Magnetization curves of an Ising model on the hcp lattice, with J₁, J₁′, J₂, J₃ and J₄

The infinite hcp lattice consists of the integer points (x, y, z) with x − y ≡ 0 mod 3 for even z and x − y ≡ 1 mod 3 for odd z, with metric R² = x² + xy + y² + 2z². Each site has a spin σ = ±1, and H = Σ J σᵢσⱼ, counting each pair once, with couplings labelled by symmetry class.

class | R² | example | pairs per site
1 | 3 | (0,0,0) to (1,1,0), Δz = 0 | 3
1′ | 3 | (0,0,0) to (1,0,1), Δz = ±1 | 3
2 | 6 | (0,0,0) to (0,2,1) | 3
3 | 8 | (0,0,0) to (0,0,2) | 1
4 | 9 | (0,0,0) to (2,1,1), Δz = ±1 | 6

Bound the least energy per site E₀ at each magnetization M from 0 to 1, for (J₁, J₁′, J₂, J₃, J₄) = (6, 5, 2, 2, 1), (12, −4, 5, −2, 2) and (4, 1, 1, 1, −1).

With spatial averages M = ⟨σ⟩ and C = ⟨σᵢσⱼ⟩, the energy per site is E = 3J₁C₁ + 3J₁′C₁′ + 3J₂C₂ + J₃C₃ + 6J₄C₄. An inequality that holds in every state of a small cluster can be averaged over all the cluster's symmetry images. That makes it a linear constraint on these moments in any configuration, periodic or not. Below, a, b, c, … are the values on a cluster's sites, in order, and brackets give the classes of their pairs. Coexisting domains of two structures attain the chord between their points (M, E). Kanamori's method proves a chord to be E₀ by writing E minus the chord as a sum of nonnegative terms.

For (6, 5, 2, 2, 1), E = 18C₁ + 15C₁′ + 6C₂ + 2C₃ + 6C₄. A search of periodic cells suggests these structures, with moments (M, C₁, C₁′, C₂, C₃, C₄):
I: σ = −1 only where 2x − z ≡ 0, 2, 5 mod 6 (6-site cell); (0, −1/3, −1/9, −1/9, −1/3, −1/9); E = −29/3
II: σ = −1 only where 3y + z ≡ 0, 1, 4, 5 mod 9 (18-site cell); (1/9, −1/3, −1/27, −1/27, −7/9, −1/27); E = −77/9
III: σ = −1 only where x + y − z ≡ 0 mod 3 (6-site cell); (1/3, −1/3, 1/9, 1/9, −1/3, 1/9); E = −11/3
IV: σ = −1 only where 2x − z ≡ 1 mod 6 (6-site cell); (2/3, 1/3, 1/3, 1/3, 1/3, 1/3); E = 47/3
V: σ = +1 everywhere; (1, 1, 1, 1, 1, 1); E = 47

On the equilateral triangle a (0,0,0), b (1,1,0), c (−1,2,0) [all pairs in class 1], ⟨(a+b+c)²⟩ = 3 + 6C₁ ≥ 1, as the sum is odd, so L₁ = 1 + 3C₁ ≥ 0.
On the 5-site cluster a (1,0,−1), b (1,1,0), c (2,2,0), d (0,3,0), e (1,0,1) [bc, bd, cd in class 1; ab, be in 1′; ae in 3; ac, ad, ce, de in 4], ⟨(a+b+c+d+e)²⟩ = 5 + 6C₁ + 4C₁′ + 2C₃ + 8C₄ ≥ 1, so L₂ = 2 + 3C₁ + 2C₁′ + C₃ + 4C₄ ≥ 0.
On a (0,0,0), b (1,0,1), c (−1,1,1), d (0,2,1), e (0,0,2) [bc, bd, cd in 1; ab, ac, be, ce in 1′; ad, de in 2; ae in 3], ⟨(a+b+c+d+e)²⟩ = 5 + 6C₁ + 8C₁′ + 4C₂ + 2C₃ ≥ 1, so L₃ = 2 + 3C₁ + 4C₁′ + 2C₂ + C₃ ≥ 0.
On a (0,0,0), b (1,1,0), c (−1,2,0), d (1,0,1), e (2,1,1), f (0,2,1) [ab, ac, bc, de, df, ef in 1; ad, bd, be, bf, cf in 1′; af, cd in 2; ae, ce in 4], ⟨(a+b+c+d+e+f−1)²⟩ = 7 − 12M + 12C₁ + 10C₁′ + 4C₂ + 4C₄ ≥ 1, so L₄ = 3 − 6M + 6C₁ + 5C₁′ + 2C₂ + 2C₄ ≥ 0.
Chord I–II is exact, as E − (10M − 29/3) = (2/3)L₁ + (2/3)L₂ + (4/3)L₃ + (5/3)L₄ ≥ 0.
On (0,0,0), (0,0,2) [in class 3], L₅ = ⟨(1−a)(1−b)⟩ = 1 − 2M + C₃ ≥ 0.
Chord II–III is exact, as E − (22M − 11) = 3L₄ + 2L₅ ≥ 0.
On the sites of L₄, ⟨(a+b+c+d+e+f−3)²⟩ = 15 − 36M + 12C₁ + 10C₁′ + 4C₂ + 4C₄ ≥ 1, so L₆ = 7 − 18M + 6C₁ + 5C₁′ + 2C₂ + 2C₄ ≥ 0.
Chord III–IV is exact, as E − (58M − 23) = 2L₅ + 3L₆ ≥ 0.
On (0,0,0), (2,1,1) [in class 4], L₇ = ⟨(1−a)(1−b)⟩ = 1 − 2M + C₄ ≥ 0.
On (0,0,0), (0,2,1) [in class 2], L₈ = ⟨(1−a)(1−b)⟩ = 1 − 2M + C₂ ≥ 0.
On (0,0,0), (1,0,1) [in class 1′], L₉ = ⟨(1−a)(1−b)⟩ = 1 − 2M + C₁′ ≥ 0.
On (0,0,0), (1,1,0) [in class 1], L₁₀ = ⟨(1−a)(1−b)⟩ = 1 − 2M + C₁ ≥ 0.
Chord IV–V is exact, as E − (94M − 47) = 2L₅ + 6L₇ + 6L₈ + 15L₉ + 18L₁₀ ≥ 0.

So in a field, with energy E − hM, M = 0 for 0 < h < 10, M = 1/9 for 10 < h < 22, M = 1/3 for 22 < h < 58, M = 2/3 for 58 < h < 94 and M = 1 for h > 94. A linear program at fixed M also bounds E₀, starting from the range that the one-site moment leaves each term alone (Fréchet's inequalities). The table gives its bound at the M of I, II, III and IV as larger clusters are admitted, and the worst gap there, relative to the 29/3 by which I beats a random arrangement with the same M, which has E = 0.

M | 0 | 1/9 | 1/3 | 2/3 | gap
each term alone (Fréchet) | −47 | −329/9 | −47/3 | 47/3 | 386%
plus L on ≤ 3 sites | −35 | −257/9 | −47/3 | 47/3 | 262%
plus L on ≤ 5 sites | −13 | −13 | −13 | 47/3 | 97%
plus L on ≤ 6 sites | −29/3 | −77/9 | −11/3 | 47/3 | 0

For (12, −4, 5, −2, 2), E = 36C₁ − 12C₁′ + 15C₂ − 2C₃ + 12C₄. The candidates are:
VI: σ = −1 only where x + y + z ≡ 0 mod 2 (4-site cell); (0, −1/3, 1/3, −1, 1, 1/3); E = −29
VII: σ = −1 only where x + y + 4z ≡ 0, 2, 5 mod 8 (16-site cell); (1/4, −1/3, 1/6, −1/6, 1, 0); E = −37/2
VIII: σ = −1 only where 2x + 2y + 5z ≡ 0, 3, 6 mod 10 (10-site cell); (2/5, −1/15, 1/3, −1/5, 1, 1/15); E = −53/5
IX: σ = −1 only at (2,−1,0), (0,0,0), (6,0,0), (2,2,0), (1,4,0), (1,7,0), (1,0,1), (−2,3,1), (1,3,1), with periods (0,0,2), (4,4,0), (−4,8,0) (32-site cell); (7/16, 0, 3/8, −1/8, 1, 0); E = −67/8
X: σ = −1 only where x + y + 4z ≡ 0, 3 mod 8 (16-site cell); (1/2, 0, 1/3, 0, 1, 1/6); E = −4
XI: σ = −1 only at (0,0,0), (4,1,0), (1,4,0), (1,0,1), (4,0,1), (0,5,1), with periods (0,0,2), (4,4,0), (−4,8,0) (32-site cell); (5/8, 1/4, 1/2, 1/4, 1, 1/4); E = 31/4
V: M = 1, E = 49

On the rectangle a (2,−1,0), b (0,0,0), c (2,1,1), d (0,2,1) [ab, cd in 1; ac, bd in 2; ad, bc in 4], ⟨(a+b+c+d−1)²⟩ = 5 − 8M + 4C₁ + 4C₂ + 4C₄ ≥ 1, so L₁₁ = 1 − 2M + C₁ + C₂ + C₄ ≥ 0.
On the regular tetrahedron a (2,−1,0), b (0,0,0), c (1,1,0), d (1,0,1) [ab, ac, bc in 1; ad, bd, cd in 1′], ⟨(a+b+c−d−1)²⟩ = 5 − 4M + 6C₁ − 6C₁′ ≥ 1, so L₁₂ = 2 − 2M + 3C₁ − 3C₁′ ≥ 0.
On the regular octahedron a (0,0,0), b (1,1,0), c (−1,2,0), d (1,0,1), e (−1,1,1), f (0,2,1) [ab, ac, bc, de, df, ef in 1; ad, ae, bd, bf, ce, cf in 1′; af, be, cd in 2], ⟨(a+b+c+d+e+f−1)²⟩ = 7 − 12M + 12C₁ + 12C₁′ + 6C₂ ≥ 1, so L₁₃ = 1 − 2M + 2C₁ + 2C₁′ + C₂ ≥ 0.
Chord VI–VII is exact, as E − (42M − 29) = 12L₁₁ + 6L₁₂ + 3L₁₃ + 2(1 − C₃) ≥ 0.
On the octahedron a (2,−1,0), b (0,0,0), c (1,1,0), d (1,0,1), e (2,1,1), f (0,2,1), add these lines, whose means follow the arrows:
  −(c + d) − 2(a + b + e + f) → −10M
  ab + ac + bc + de + df + ef → 6C₁
  −cd → −C₁′
  ae + bf → 2C₂
  af + be → 2C₄
Over 2⁶ states the least sum is −5, so L₁₄ = 5 − 10M + 6C₁ − C₁′ + 2C₂ + 2C₄ ≥ 0.
On a (2,−1,0), b (0,0,0), c (3,0,0), d (1,1,0), e (2,2,0), f (1,0,1), g (2,1,1), k (0,2,1), add:
  −2(b + e) − 3(a + c + d + f + g + k) → −22M
  ab + ac + ad + bd + cd + ce + de + fg + fk + gk → 10C₁
  af + cg + df + dg + dk → 5C₁′
  2(ag + cf) + bk + ek → 6C₂
  ak + bg + ck + ef → 4C₄
Over 2⁸ states the least sum is −9, so L₁₅ = 9 − 22M + 10C₁ + 5C₁′ + 6C₂ + 4C₄ ≥ 0.
Chord VII–VIII is not proved: E − ((158/3)M − 671/21) = (6/7)L₈ + (53/7)L₁₁ + (121/21)L₁₂ + (1/14)L₁₄ + (15/14)L₁₅ + 2(1 − C₃) ≥ 0 falls 2/7 short, at moments (5/14, −1/7, 2/7, −2/7, 1, 1/7) for which no structure was found.
Chord VIII–IX is exact, as E − ((178/3)M − 103/3) = 3L₈ + 4L₁₁ + (8/3)L₁₂ + 4L₁₄ + 2(1 − C₃) ≥ 0.
On a (0,0,0), b (1,1,0), c (−1,2,0), d (0,3,0), e (1,0,1), f (−1,1,1), g (2,1,1), k (0,2,1), add:
  −3(a + b + f + k) − 6(c + d + e + g) → −36M
  2(ac + bc + bd + cd + ef + eg + ek + gk) → 16C₁
  −2(af + bk) → −4C₁′
  2(ce + dg) + ak + bf → 6C₂
  2(ag + cg + de + df) → 8C₄
Over 2⁸ states the least sum is −18, so L₁₆ = 9 − 18M + 8C₁ − 2C₁′ + 3C₂ + 4C₄ ≥ 0.
Chord IX–X is exact, as E − (70M − 39) = (9/2)L₈ + 2L₁₂ + 3L₁₄ + (3/2)L₁₆ + 2(1 − C₃) ≥ 0.
Chord X–XI is not proved: E − (94M − 363/7) = (36/7)L₇ + (69/7)L₈ + (96/7)L₁₀ + (20/7)L₁₂ + (12/7)L₁₆ + 2(1 − C₃) ≥ 0 falls 6/7 short, at moments (4/7, 1/7, 3/7, 1/7, 1, 1/7) for which no structure was found.
Chord XI–V is exact, as E − (110M − 61) = 12L₇ + 15L₈ + 24L₁₀ + 4L₁₂ + 2(1 − C₃) ≥ 0.
So M = 0 for 0 < h < 42, M = 7/16 for 178/3 < h < 70 and M = 1 for h > 110. This leaves out the structures next to an unproved chord. At M = 0 the linear program's bound, with Fréchet's inequalities always kept, drops from −29 to −193/5 without L₁₁ and −37 without L₁₂. No other single L matters there.

For (4, 1, 1, 1, −1), E = 12C₁ + 3C₁′ + 3C₂ + C₃ − 6C₄. The candidates are:
VI: M = 0, E = −7
III: M = 1/3, E = −13/3
XII: σ = −1 only at (0,0,0), (1,0,1), with periods (1,1,2), (1,1,−2), (−2,4,0) (8-site cell); (1/2, 0, 1/3, 0, 0, 1/3); E = −1
XIII: σ = −1 only where 4x − y ≡ 0, 7 mod 18 (12-site cell); (2/3, 1/3, 1/3, 1/3, 1, 2/3); E = 3
V: M = 1, E = 13

On the tetrahedron a (0,0,0), b (1,1,0), c (−1,2,0), d (0,−1,1) [ab, ac, bc in 1; ad in 1′; bd, cd in 4], ⟨(a+b+c−d−1)²⟩ = 5 − 4M + 6C₁ − 2C₁′ − 4C₄ ≥ 1, so L₁₇ = 2 − 2M + 3C₁ − C₁′ − 2C₄ ≥ 0.
On the sites of L₂, ⟨(b+c+d−a−e)²⟩ = 5 + 6C₁ − 4C₁′ + 2C₃ − 8C₄ ≥ 1, so L₁₈ = 2 + 3C₁ − 2C₁′ + C₃ − 4C₄ ≥ 0.
Chord VI–III is exact, as E − (8M − 7) = 3L₁₃ + L₁₇ + L₁₈ ≥ 0.
On the sites of L₁₃, ⟨(a+b+c+d+e+f−3)²⟩ = 15 − 36M + 12C₁ + 12C₁′ + 6C₂ ≥ 1, so L₁₉ = 7 − 18M + 6C₁ + 6C₁′ + 3C₂ ≥ 0.
Chord III–XII is exact, as E − (20M − 11) = L₁₇ + L₁₈ + L₁₉ ≥ 0.
On a (0,0,0), b (−2,1,0), c (1,1,0), d (−1,2,0), e (1,0,1), f (−1,1,1), g (0,2,1), k (0,0,2), add:
  2b − 4(a + c + d + f) − 6(e + g + k) → −32M
  3eg + ac + ad + cd + ef + fg → 8C₁
  3ek + ae + af + ce + cg + df + dg + fk → 10C₁′
  3gk + ag + cf + de → 6C₂
  ak → C₃
  −2(be + bg) → −4C₄
  ck + dk − 2bk → 0, in a further class 5, with R² = 11
Over 2⁸ states the least sum is −15, so L₂₀ = 15 − 32M + 8C₁ + 10C₁′ + 6C₂ + C₃ − 4C₄ ≥ 0.
Chord XII–XIII is not proved: E − (24M − 67/5) = (3/5)L₅ + L₁₀ + (11/5)L₁₇ + (1/5)L₁₉ + (2/5)L₂₀ ≥ 0 falls 2/5 short.
On the tetrahedron a (−2,1,0), b (1,0,1), c (0,2,1), d (0,0,2) [bc in 1; bd in 1′; cd in 2; ab, ac in 4; ad in 5], ⟨(b+c+d−a−1)²⟩ = 5 − 4M + 2C₁ + 2C₁′ + 2C₂ − 4C₄ − 2C₅ ≥ 1, so 2 − 2M + C₁ + C₁′ + C₂ − 2C₄ − C₅ ≥ 0. On the tetrahedron a (0,0,0), b (−1,2,0), c (2,1,1), d (0,0,2) [ab in 1; ad in 3; ac, bc, cd in 4; bd in 5], ⟨(a+b−c+d−1)²⟩ = 5 − 4M + 2C₁ + 2C₃ − 6C₄ + 2C₅ ≥ 1, so 2 − 2M + C₁ + C₃ − 3C₄ + C₅ ≥ 0. Adding these two cancels C₅ and leaves L₂₁ = 4 − 4M + 2C₁ + C₁′ + C₂ + C₃ − 5C₄ ≥ 0.
Chord XIII–V is not proved: E − (30M − 225/13) = (21/13)L₈ + (24/13)L₉ + (103/13)L₁₀ + (7/13)L₁₇ + (1/13)L₂₀ + (12/13)L₂₁ ≥ 0 falls 4/13 short, at moments (9/13, 5/13, 5/13, 5/13, 9/13, 9/13) for which no structure was found.
So M = 0 for 0 < h < 8 and M = 1/3 for 8 < h < 20. This leaves out the structures next to an unproved chord. At M = 0 the linear program's bound drops from −7 to −9 without L₁₃ and −17/2 without L₁₈. No other single L matters there.

The searches whose results were kept took 0.9 s, with candidate clusters and inequalities already listed.